Free energy of the three-state Potts model with couplings of both signs on the dice lattice with two types of bond

The infinite dice lattice has sites A, B and C in each cell (x,y). With a bare letter meaning cell 0, the bonds of type 1 are the translates of A–B, A–B(−1,0), A–B(0,−1), B–C and B–C(−1,0); those of type 2 are the translates of B–C(0,−1). Each site has one of the colours a, b, c, and δᵢⱼ is 1 for equal colours and 0 otherwise. The Boltzmann weight has a factor (3/2)^δᵢⱼ for each bond of type 1 and (1/8)^δᵢⱼ for each bond of type 2. Z sums these weights on a box of N sites with free boundaries. Bound p = lim (ln Z)/N, which is −βf per site.

Bounds are rounded outwards (lower ones down, upper ones up). Gaps and percentages come from the printed numbers.

The best product state found is uniform. By Gibbs–Bogoliubov, p is at least any state's entropy plus its mean log weight, here ln 3 + (5/9) ln(3/2) + (1/9) ln(1/8), so p ≥ 1.0928.

Order the sites by y, then x, then letter, and write the weight as a product of one factor W per site, which depends on that site and on a few earlier ones, its shield. Summing over the last site turns its W into a number R(shield), and so on backwards, so each site multiplies Z by between min R and max R. Moving a positive factor from some sites in one W to their translates in another leaves p unchanged, and can make R more even. Each site is numbered 0, and its shield 1, 2, … is the first k of its list, but always includes those before the semicolon, with which it interacts.
A: B(−1,0), B(0,−1); C(0,−1), C(−1,0), B(1,−1), C(1,−1), B(2,−1), C(2,−1)
B: A, C(−1,0), C(0,−1); B(1,−1), C(1,−1), B(2,−1), C(2,−1), B(−1,0)
C: B; C(1,−1), C(−1,0), B(2,−1), B(1,−1), C(2,−1), B(−1,0), C(−2,0)
Shield states are listed up to permuting the colours.

With nothing moved, only the sites that interact with site 0 matter.
A: W = (3/2)^(δ₀₁ + δ₀₂), so R(aa) = 9/4 + 2 = 17/4, R(ab) = 2×3/2 + 1 = 4.
B: W = (3/2)^(δ₀₁ + δ₀₂) · (1/8)^δ₀₃, so R(aaa) = 9/32 + 2 = 73/32, R(aab) = 9/4 + 1/8 + 1 = 27/8, R(aba) = R(abb) = 3/16 + 3/2 + 1 = 43/16, R(abc) = 2×3/2 + 1/8 = 25/8.
C: W = (3/2)^δ₀₁, and R = 3/2 + 2 = 7/2 always.
Hence 4 × 73/32 × 7/2 ≤ e^(3p) ≤ 17/4 × 27/8 × 7/2, and 1.154 ≤ p ≤ 1.306.

At k = 2, move factors from 2,3 of B to 0,2 of C.
A: W = (3/2)^(δ₀₁ + δ₀₂), so R(aa) = 9/4 + 2 = 17/4, R(ab) = 2×3/2 + 1 = 4.
B: W = (3/2)^(δ₀₁ + δ₀₂) · (1/8)^δ₀₃ · (5/4)^δ₂₃, so R(aaa) = 45/128 + 2×5/4 = 365/128, R(aab) = 9/4 + 1/8 + 1 = 27/8, R(aba) = 3/16 + 3/2 + 1 = 43/16, R(abb) = 15/8 + 15/64 + 5/4 = 215/64, R(abc) = 2×3/2 + 1/8 = 25/8.
C: W = (3/2)^δ₀₁ · (4/5)^δ₀₂, so R(aa) = 6/5 + 2 = 16/5, R(ab) = 3/2 + 4/5 + 1 = 33/10.
Hence 4 × 43/16 × 16/5 ≤ e^(3p) ≤ 17/4 × 27/8 × 33/10, and 1.179 ≤ p ≤ 1.286.

At k = 3, move factors from 1,3 of B to 0,3 of A and 2,3 of B to 0,2 of C.
A: W = (3/2)^(δ₀₁ + δ₀₂) · (5/6)^δ₀₃, so R(aaa) = 15/8 + 2 = 31/8, R(aab) = 9/4 + 5/6 + 1 = 49/12, R(aba) = R(abb) = 5/4 + 3/2 + 1 = 15/4, R(abc) = 2×3/2 + 5/6 = 23/6.
B: W = (3/2)^(δ₀₁ + δ₀₂) · (1/8)^δ₀₃ · (6/5)^(δ₁₃ + δ₂₃), so R(aaa) = 81/200 + 2×36/25 = 657/200, R(aab) = 9/4 + 1/8 + 1 = 27/8, R(aba) = R(abb) = 9/40 + 9/5 + 6/5 = 129/40, R(abc) = 2×3/2 + 1/8 = 25/8.
C: W = (3/2)^δ₀₁ · (5/6)^δ₀₂, so R(aaa) = R(aab) = 5/4 + 2 = 13/4, R(aba) = R(abb) = R(abc) = 3/2 + 5/6 + 1 = 10/3.
Hence 15/4 × 25/8 × 13/4 ≤ e^(3p) ≤ 49/12 × 27/8 × 10/3, and 1.213 ≤ p ≤ 1.276.

At k = 4, move factors from 1,2 of A to 0,4 of B; 2,3 of A to 1,0 of C; 1,2 of B to 0,4 of A; 1,3 of B to 0,3 of A; 3,4 of B to 2,0 of B and 2,3 of B to 0,2 of C.
A: W = (3/2)^(δ₀₁ + δ₀₂) · (15/16)^δ₁₂ · (31/30)^δ₂₃ · (21/20)^δ₀₄ · (5/6)^δ₀₃, so R(aaaa) = 3.845, R(aaab) = 3.802, R(aaba) = 3.934, R(aabb) = 3.867, R(aabc) = R(abcc) = 3.875, R(abaa) = 3.813, R(abab) = 3.825, R(abac) = 1.250 + 1.500 + 1.050 = 3.800, R(abba) = 1.628 + 1.292 + 1.033 = 3.953, R(abbb) = 3.940, R(abbc) = 3.927, R(abca) = R(abcb) = 3.908.
B: W = (3/2)^(δ₀₁ + δ₀₂) · (1/8)^δ₀₃ · (16/15)^δ₀₄ · (20/21)^δ₁₂ · (6/5)^δ₁₃ · (30/31)^(δ₀₂ − δ₃₄) · (13/11)^δ₂₃, so R(aaaa) = 3.197, R(aaab) = 0.3676 + 1.4407 + 1.3506 ≈ 3.159, R(aaba) = 3.283, R(aabb) = 3.258, R(aabc) = 3.209, R(abaa) = 3.288, R(abab) = 3.283, R(abac) = 3.247, R(abba) = 3.287, R(abbb) = 1.832 + 0.236 + 1.221 = 3.289, R(abbc) = 3.248, R(abca) = 3.177, R(abcb) = 3.173, R(abcc) = 3.188.
C: W = (3/2)^δ₀₁ · (30/31)^δ₀₁ · (11/13)^δ₀₂, so R(aaaa) = R(aaab) = R(aaba) = R(aabb) = R(aabc) = 495/403 + 2 = 1301/403, and otherwise R = 1329/403.
Hence, rounding outwards, 3.800 × 3.158 × 1301/403 ≤ e^(3p) ≤ 3.953 × 3.290 × 1329/403, and 1.218 ≤ p ≤ 1.253.

Next, arbitrary moved factors are optimized for each side separately, the lower one by a local search. The upper bound is then the Markov entropy decomposition, which replaces the entropy per site by that of a site given its shield. Gaps are relative to Δ = p − 1.0928, the gain over uniformly random states, which is 0.146 at the midpoint of the best bounds.
k | shield states | p ≥ | p ≤ | gap/Δ | time
1 | 8 | 1.154 | 1.306 | 104% | 0.08 s
2 | 9 | 1.186 | 1.286 | 68% | 0.06 s
3 | 15 | 1.222 | 1.263 | 28% | 0.07 s
4 | 42 | 1.229 | 1.248 | 13% | 0.08 s
5 | 123 | 1.2375 | 1.2409 | 2.3% | 0.1 s
6 | 366 | 1.23885 | 1.23974 | 0.61% | 0.3 s
7 | 1,095 | 1.23903 | 1.23960 | 0.39% | 0.6 s
8 | 3,282 | 1.23913 | 1.23944 | 0.21% | 9 s

Adding B(1,−1) for A, C(1,−1) for B and B(1,−1) for C at k = 5 divides the gap by 5.6, while adding C(1,−1) for C at k = 2 removes 34% of it. The Bethe approximation, 1.2406, lies 0.79% of Δ above the best upper bound. At k = 6, the upper bound is 1.306 with nothing moved, no better with one-site factors, 1.24404 with pairs, 1.23986 with triples and 1.23974 with four-site factors, as with all factors.

The local distribution that attains the k = 8 upper bound has, uncertified, ⟨δᵢⱼ⟩ = 0.424 on type 1 and ⟨δᵢⱼ⟩ = 0.060 on type 2, against 0.333 and 0.333 in the product state. With the weight (1/8)^(δᵢⱼ) changed to w^(δᵢⱼ), w = 5/44 gives p ≤ 1.23762 and w = 11/80 gives p ≤ 1.24142. As p is convex in ln w, with slope (1/3)⟨δᵢⱼ⟩ on type 2, chords to p ≥ 1.23913 prove 0.047 ≤ ⟨δᵢⱼ⟩ ≤ 0.073, averaged over bonds of type 2.